Relaxation rate of a birth–death process with division

A count n = 0, 1, 2, … rises by one at rate b(n) = 3 + n (inflow + division) and falls by one at rate d(n) = 0.2n(n − 1) + 3 min(n, 1) (pairwise competition + service). Bound the generator's gap Δ, with no cut-off on n.

Bounds are rounded outwards (lower ones down, upper ones up), and the constant B in Hardy's inequality is rounded up. Percentages come from the printed bounds.

For any observable f, the differences f(n+1) − f(n) decay under a tridiagonal matrix whose row n is −d(n), a(n) = b(n) + d(n+1), −b(n+1). Constants drop out, so its lowest level is Δ. A positive trial vector with successive ratios v(n) gives Chen's Barta-type bound Δ ≥ inf κ(n), κ = a(n) − d(n)/v(n−1) − b(n+1)v(n).
With v = 1, κ = 0.4n − 1 for n ≥ 1, and runs 2, −0.6, −0.2, 0.2, 0.6, 1, …. Its least value is at n = 1, and gives no bound.

From π(n+1)/π(n) = b(n)/d(n+1), the equilibrium π runs 0.084, 0.084, 0.098, 0.117, 0.130, 0.130, 0.116, 0.091, 0.064, 0.041, 0.023, 0.012, 0.0058, 0.0025, …, with median 4. Hardy's inequality gives Δ ≥ 1/(4B), where B is the largest product of a tail's probability and the resistance Σ1/(πb) between it and the median. From the unrounded π, the largest on each side are 0.167 × 6.45 for n ≤ 1 and 0.357 × 2.06 for n ≥ 6. So Δ ≥ 1/(4 × 1.08) ≥ 0.231.

To force κ ≥ x, take p(n) = b(n+1)v(n) from the pivots p(n) = a(n) − x − b(n)d(n)/p(n−1):
n | b | d | a | p at x = 0.74, rounded down | at 0.75, up
0 | 3 | 0 | 6 | 5.26 | 5.25
1 | 4 | 3 | 7.4 | 4.378 | 4.365
2 | 5 | 3.4 | 9.2 | 4.576 | 4.556
3 | 6 | 4.2 | 11.4 | 5.153 | 5.119
4 | 7 | 5.4 | 14 | 5.924 | 5.866
5 | 8 | 7 | 17 | 6.806 | 6.704
6 | 9 | 9 | 20.4 | 7.758 | 7.568
7 | 10 | 11.4 | 24.2 | 8.765 | 8.387
8 | 11 | 14.2 | 28.4 | 9.839 | 9.026
9 | 12 | 17.4 | 33 | 11.03 | 9.117
10 | 13 | 21 | 38 | 12.5 | 7.306
11 | 14 | 25 | 43.4 | 14.66 | −5.255
12 | 15 | 29.4 | 49.2 | 18.37 | –
13 | 16 | 34.2 | 55.4 | – | –
As p(12) ≥ b(13), continue with v = 1. Then κ(13 + j) − 0.74 ≥ 0.4j + 3.46 ≥ 0, so Δ ≥ 0.74. The pivot −5.255 shows that a finite block has a level at or below 0.75, so Δ ≤ 0.75.

The same two tests, with x optimized:
pivots kept | tail v | Δ ≥ | Δ ≤ | width over the best upper bound | seconds
3 | 1 | 0.0290 | 2.02 | 268% | 0.02
5 | 1 | 0.268 | 1.18 | 123% | 0.02
8 | 1 | 0.657 | 0.836 | 24% | 0.02
11 | 1 | 0.7362 | 0.756 | 2.7% | 0.02
14 | 1 | 0.74224 | 0.74348 | 0.17% | 0.02
16 | 1 | 0.742493 | 0.74264 | 0.020% | 0.02
19 | 1 | 0.742518 | 0.742522 | <0.001% | 0.03

So 0.742518 ≤ Δ ≤ 0.742522, a width of under 0.001% of the upper bound. Hardy reaches 31% of that bound. The test function n has ⟨b⟩/Var n ≈ 7.51/7.99, about 1.27 times that bound (uncertified).